The ground-state spin of Cr₅Ni₅ as a 10-site fragment of the face-centred cubic lattice

Sites 1, 2, 3, 9, 10 are Cr³⁺ (s = 3/2); sites 4…8 are Ni²⁺ (s = 1). H = Σ J Sᵢ·Sⱼ over 18 bonds (model values, cm⁻¹):
J = 20 on 2–6, 3–6, 4–9, 5–9, 7–10, 8–10
J = 12 on 2–4, 2–7, 3–5, 3–8, 6–9, 6–10
J = 10 on 4–6, 5–6, 6–7, 6–8
J = 4 on 1–2, 1–3
Without diagonalizing, which total spin from 1/2 to 25/2 has the least energy E(S)? M is the total Sᶻ.

Bounds are rounded outwards (lower ones down, upper ones up). Differences and the percentage come from the printed bounds.

Lieb–Mattis fails on the loop 2–4–6–2, with its 3 antiferromagnetic bonds. A best collinear state turns 2, 3, 9, 10 down and frustrates 4–6, 5–6, 6–7, 6–8, for an energy −346 + 2×40 = −266 and |M| = 1/2.

S(A) sums the spins on the sites A, and a ⊗ b → c gives the sizes of two spins and of their sum. In a coupled state Sᵢ acts as gᵢS(A) (projection theorem), with g = 1 at first. Joining A to B adds the energy K times the product S(A)·S(B), where K = Σ J gᵢgⱼ over the bonds between them:
  Align S(3,10) to 3: g = 1/2.
  Align S(4,5) to 2: g = 1/2.
  Align S(6,7) to 2: g = 1/2, inner bonds 10×1 = 10.
  S(3,10) with S₈, 3 ⊗ 1 → 2: product (6 − 12 − 2)/2 = −4, K = 12×(1/2) + 20×(1/2) = 16, energy −64; g scales by (12 − 4)/6 = 4/3 and −1/3.
  S(4,5) with S₉, 2 ⊗ 3/2 → 1/2: product (0.75 − 6 − 3.75)/2 = −4.5, K = 2×20×(1/2) = 20, energy −90; g scales by (6 − 4.5)/0.75 = 2 and −1.
  S₂ with S(3,8,10), 3/2 ⊗ 2 → 7/2: product (15.75 − 3.75 − 6)/2 = 3, K = 0, energy 0; g scales by (3.75 + 3)/15.75 = 3/7 and 4/7.
  S(2,3,8,10) with S(4,5,9), 7/2 ⊗ 1/2 → 3: product (12 − 15.75 − 0.75)/2 = −2.25, K = 12×(3/7) + 12×(8/21) = 68/7, energy −153/7; g scales by (15.75 − 2.25)/12 = 9/8 and −1/8.
  S(2,3,4,5,8,9,10) with S(6,7), 3 ⊗ 2 → 1: product (2 − 12 − 6)/2 = −8, K = 20×(27/56)×(1/2) + 12×(27/56)×(1/2) + 2×20×(3/7)×(1/2) + 2×10×(−1/8)×(1/2) + 10×(−3/14)×(1/2) + 12×(1/8)×(1/2) + 12×(3/7)×(1/2) = 121/7, energy −968/7; g scales by (12 − 8)/2 = 2 and −1.
  S₁ with S(2…10), 3/2 ⊗ 1 → 1/2: product (0.75 − 3.75 − 2)/2 = −2.5, K = 4×(27/28) + 4×(6/7) = 51/7, energy −255/14.
So min E ≤ 10 − 64 − 90 − 153/7 − 968/7 − 255/14 = −4513/14, with S = 1/2. A matrix-product state certifies E(1/2) ≤ −342.48. Any sector with a lower bound above that is out.

Split H − 44M into solvable pieces, whose minima add up to a lower bound. M′ is a piece's own M:
  4 S₁·S₂ − 12M′ is least at 3/2 ⊗ 3/2 → 2: 4×(−0.75) − 12×2 = −27; likewise S₁·S₃
  5 S₂·S₄ − 7.5M′ is least at 3/2 ⊗ 1 → 1/2: 5×(−2.5) − 7.5×(1/2) = −16.25; likewise S₂·S₇, S₃·S₅ and S₃·S₈
  9 S₄·S₉ − 13.5M′ is least at 1 ⊗ 3/2 → 1/2: 9×(−2.5) − 13.5×(1/2) = −29.25; likewise S₅·S₉, S₇·S₁₀ and S₈·S₁₀
  6 S₆·S(2,3,9,10) is least at 1 ⊗ 6 → 5: 6×(−7) = −42
  8 S₉·S(4,5) − 12M′ is least at 3/2 ⊗ 2 → 1/2: 8×(−4.5) − 12×(1/2) = −42; likewise S₁₀·S(7,8)
  3.5 S(2,4,6)² − 8.5M′ is least at spin 1/2: 3.5×0.75 − 8.5×(1/2) = −1.625; likewise S(2,6,7)², S(3,5,6)² and S(3,6,8)²
  1.5 S(4,6,9)² − 2.5M′ is least at spin 1/2: 1.5×0.75 − 2.5×(1/2) = −0.125; likewise S(5,6,9)², S(6,7,10)² and S(6,8,10)²
Bonds in several pieces get their full J: 7 + 5 = 12 on 2–4; 2×7 + 6 = 20 on 2–6; 7 + 3 = 10 on 4–6; 9 + 8 + 3 = 20 on 4–9; 6 + 2×3 = 12 on 6–9 (and bonds equivalent by symmetry). The pieces' fields total 2×12 = 24 on 1; 12 + 2×8.5 + 2×7.5 = 44 on 2, 3; 13.5 + 12 + 8.5 + 7.5 + 2.5 = 44 on 4, 5, 7, 8; 4×8.5 + 4×2.5 = 44 on 6; 2×13.5 + 12 + 2×2.5 = 44 on 9, 10. The field missing on single spins costs at most 20×(3/2) = 30. Subtract the squares' s(s+1) terms, 155. The sum is −2×27 − 4×16.25 − 4×29.25 − 42 − 2×42 − 4×1.625 − 4×0.125 − 30 − 155 = −554, so at M = S, E(S) ≥ −554 + 44S. That reaches −342.48 at S ≈ 4.81, and excludes S ≥ 11/2.

A moment bound minimizes ⟨H⟩ requiring only ⟨O†O⟩ ≥ 0 for spin polynomials O of a given degree (at degree 3, scalars and vectors on connected sites), and that S² acts as S(S+1) in the moments used. Optimality adds two facts about a sector's lowest state: ⟨[H, Sᵢ·Sⱼ×Sₖ]⟩ = 0, and ⟨[O, [H, O]]⟩ ≥ 0 for O = Σ c Sᵢ·Sⱼ. Certified bounds on E(S) (costs are for S = 1/2), with a dash where one wasn't run:
S | multiplets | degree 1 (17 moments, <0.1 s) ≥ | degree 2 (316, 0.3 s) ≥ | + optimality (316, 0.5 s) ≥ | + degree 3 (1877, 5 s) ≥ | trial ≤
1/2 | 2870 | −468.81 | −344.36 | −343.80 | −342.62 | −342.48
3/2 | 5002 | −470.18 | −337.52 | −336.90 | −335.20 | −334.79
5/2 | 5953 | −456.97 | −325.03 | – | – | –
7/2 | 5715 | −438.15 | −305.88 | – | – | –
9/2 | 4645 | −413.46 | −279.23 | – | – | –
The spins not listed are already excluded.

Degree 1 removes none; degree 2 removes S = 3/2 to 9/2. E(1/2) is enclosed to 0.14 cm⁻¹ (0.041% of 342.48). So the ground state has S = 1/2, as the collinear state suggests. The lowest level of another spin lies between −335.2 + 342.48 = 7.28 and −334.79 + 342.62 = 7.83 cm⁻¹ higher.

Uncertified, symmetrized ⟨Sᵢ·Sⱼ⟩ at S = 1/2 in the last relaxation (trial state in brackets), for one bond of each symmetry class: −2.57 (−2.57) on 1–2, −1.67 (−1.67) on 2–4, −1.88 (−1.88) on 2–6, 0.86 (0.87) on 4–6, −2.11 (−2.11) on 4–9, −1.36 (−1.36) on 6–9.